Casimir bounds for Mn₆Fe₄ as a 10-site fragment of the face-centred cubic lattice

Sites 1…5, 7 are Mn²⁺ (s = 5/2); sites 6, 8, 9, 10 are Fe³⁺ (s = 5/2). H = Σ J Sᵢ·Sⱼ over 13 bonds (model values, cm⁻¹):
J = 40 on 8–9, 8–10
J = 20 on 3–6, 7–9, 7–10
J = 10 on 6–7, 7–8
J = 2 on 1–3, 1–4, 2–3, 2–5, 3–4, 3–5
Bound E₀, the lowest of its 6.0×10⁷ energies, by splitting H into solvable pieces.

Bounds are rounded outwards (lower ones down, upper ones up). Gaps, the slack and its shares come from the printed numbers.

If H is a sum of pieces, E₀ is at least the sum of their lowest eigenvalues. S(A) sums the spins on the sites A, so S(A)² = Σ s(s+1) + 2Σ Sᵢ·Sⱼ. Two such spins of sizes a and b, coupled to c (written a ⊗ b → c), have S(A)·S(B) = [c(c+1) − a(a+1) − b(b+1)]/2. Images are under the 16 symmetries generated by (2 5), (1 2)(4 5) and (9 10).

Minimizing each bond, E₀ ≥ −6×2×(5/2)×(5/2 + 1) − 3×20×(5/2)×(5/2 + 1) − 2×10×(5/2)×(5/2 + 1) − 2×40×(5/2)×(5/2 + 1) = −1505. That would need S₃·S(1,2,4,5,6) = −5×8.75 = −43.75, below its minimum −33.75.

A star is a site with some of its neighbours. A linear program shares the couplings among stars:
  10 S₇·S(6,9,10) ≥ −10×(5/2)×(15/2 + 1) = −212.5
  10 S₇·S(8,9,10) ≥ −10×(5/2)×(15/2 + 1) = −212.5
  2 S₃·S(1,6) ≥ −2×(5/2)×(5 + 1) = −30; likewise S₃·S(2,6), S₃·S(4,6) and S₃·S(5,6)
  40 S₈·S(9,10) ≥ −40×(5/2)×(5 + 1) = −600
  2 S₁·S₄ ≥ −2×(5/2)×(5/2 + 1) = −17.5; likewise S₂·S₅
  12 S₃·S₆ ≥ −12×(5/2)×(5/2 + 1) = −105
Pairs in several pieces get their full J: 12 + 4×2 = 20 on 3–6; 2×10 = 20 on 7–9 (and pairs equivalent by symmetry). So E₀ ≥ −212.5 − 212.5 − 4×30 − 600 − 2×17.5 − 105 = −1285. No weights do better: ⟨Sᵢ·Sⱼ⟩ = −6.25 on 1–3, 2–3, 3–4, 3–5, 6–7, 7–8; −8.75 on 1–4, 2–5, 3–6; −7.5 on 7–9, 7–10, 8–9, 8–10 obeys all such inequalities at this energy. But it makes S(1,3,4)² = 26.25 + 2×(−2×6.25 − 8.75) = −16.25, below its minimum 0.75.

Adding triangles:
  S(1,3,4)² ≥ (1/2)×(3/2) = 0.75; likewise S(2,3,5)²
  10 S₆·S(3,7) ≥ −10×(5/2)×(5 + 1) = −150
  15 S₇·S(9,10) ≥ −15×(5/2)×(5 + 1) = −225
  2.5 S(7,8,9)² ≥ 2.5×(1/2)×(3/2) = 1.875; likewise S(7,8,10)²
  35 S₈·S(9,10) ≥ −35×(5/2)×(5 + 1) = −525
  10 S₃·S₆ ≥ −10×(5/2)×(5/2 + 1) = −87.5
Pairs in several pieces get their full J: 2×10 = 20 on 3–6; 2×5 = 10 on 7–8; 15 + 5 = 20 on 7–9; 35 + 5 = 40 on 8–9 (and pairs equivalent by symmetry). Subtract the squares' s(s+1) terms, 21×8.75 = 183.75. So E₀ ≥ 2×0.75 − 150 − 225 + 2×1.875 − 525 − 87.5 − 183.75 = −1166. Bicliques such as S(7,8)·S(9,10) gain nothing.

S(A)², S(B)² and S(A)·S(B) commute, so mixed pieces are solvable too, bonded or not:
  2 S₃·S(1,4,6) + 0.5 S(1,4,6)² is least at 5/2 ⊗ 9/2 → 2: 2×(−13.75) + 0.5×24.75 = −15.125 [2 images]
  −S₆·S(1,4) + 0.5 S(1,4)² is least at 5/2 ⊗ 2 → 9/2: −5 + 0.5×6 = −2 [2 images]
  10 S₆·S(3,7) ≥ −10×(5/2)×(5 + 1) = −150
  20 S₈·S(9,10) ≥ −20×(5/2)×(5 + 1) = −300
  20 S₉·S(7,8) + 2.5 S(7,8)² is least at 5/2 ⊗ 5 → 5/2: 20×(−15) + 2.5×30 = −225 [2 images]
  6 S₃·S₆ ≥ −6×(5/2)×(5/2 + 1) = −52.5
Pairs in several pieces get their full J: 2×1 = 2 on 1–4; 1 − 1 = 0 on 1–6; 10 + 6 + 2×2 = 20 on 3–6; 2×5 = 10 on 7–8; 2×20 = 40 on 8–9 (and pairs equivalent by symmetry). Subtract the squares' s(s+1) terms, 15×8.75 = 131.25. So E₀ ≥ −2×15.125 − 2×2 − 150 − 300 − 2×225 − 52.5 − 131.25 = −1118.

Any state's mean energy bounds E₀ from above. A collinear state with 3, 7, 8 down frustrates 1–4, 2–5, 7–8 and gives −2×250 − 3×125 − 62.5 − 4×12.5 + 2×12.5 + 62.5 = −900. In a coupled state Sᵢ acts as gᵢS(A) (projection theorem), with g = 1 at first. Joining A to B adds the energy K times the product S(A)·S(B), where K = Σ J gᵢgⱼ over the bonds between them:
  Align S(3,7) to 5: g = 1/2.
  Align S(9,10) to 5: g = 1/2.
  S₂ with S₅, 5/2 ⊗ 5/2 → 0: product (0 − 8.75 − 8.75)/2 = −8.75, K = 2, energy −17.5.
  S₁ with S₄, 5/2 ⊗ 5/2 → 0: product (0 − 8.75 − 8.75)/2 = −8.75, K = 2, energy −17.5.
  S₈ with S(9,10), 5/2 ⊗ 5 → 5/2: product (8.75 − 8.75 − 30)/2 = −15, K = 2×40×(1/2) = 40, energy −600; g scales by (8.75 − 15)/8.75 = −5/7 and 12/7.
  S(3,7) with S₆, 5 ⊗ 5/2 → 5/2: product (8.75 − 30 − 8.75)/2 = −15, K = 20×(1/2) + 10×(1/2) = 15, energy −225; g scales by (30 − 15)/8.75 = 12/7 and −5/7.
  S(3,6,7) with S(8,9,10), 5/2 ⊗ 5/2 → 0: product (0 − 8.75 − 8.75)/2 = −8.75, K = 10×(−5/7)×(6/7) + 2×20×(6/7)×(6/7) = 1140/49, energy −1425/7.
So E₀ ≤ −2×17.5 − 600 − 225 − 1425/7 = −7445/7, with S = 0.

method | certified E₀ | relative gap to −1085.8
13 bonds | ≥ −1505.0 | 39%
+ 48 stars | ≥ −1285.0 | 18%
+ 4 triangles | ≥ −1166.0 | 7.4%
+ 1 biclique | ≥ −1166.0 | 7.4%
9 pieces as above | ≥ −1118.0 | 3.0%
SDP, ⟨O†O⟩ ≥ 0 for O linear in the spins (18 moments, <0.1 s) | ≥ −1277.6 | 18%
SDP, O quadratic (249 moments, 0.2 s) | ≥ −1088.1 | 0.21%
collinear | ≤ −900.0 | 17%
coupled | ≤ −1063.5 | 2.1%
matrix-product state (24 multiplets kept, S = 2, 4 s) | ≤ −1085.8 | 0

Uncertified ⟨Sᵢ·Sⱼ⟩, averaged over images, in the matrix-product state (coupled state in brackets): −0.94 (0.00) on 1–3, −7.75 (−8.75) on 1–4, −8.19 (−7.50) on 3–6, −5.79 (−7.50) on 6–7, 6.05 (5.36) on 7–8, −7.17 (−6.43) on 7–9, −7.49 (−7.50) on 8–9. The last split's slack, −1085.8 + 1118 = 32.2, divides among its pieces by how far their means in that state (from unrounded correlations) exceed their minima:
piece | mean | minimum | share with images
20 S₉·S(7,8) + 2.5 S(7,8)² | −219.25 | −225 | 36%
10 S₆·S(3,7) | −139.8 | −150 | 32%
2 S₃·S(1,4,6) + 0.5 S(1,4,6)² | −13.1 | −15.125 | 13%
6 S₃·S₆ | −49.1 | −52.5 | 11%
−S₆·S(1,4) + 0.5 S(1,4)² | −0.67 | −2 | 8%
20 S₈·S(9,10) | −299.67 | −300 | 1%
Rounding makes the shares total 101%.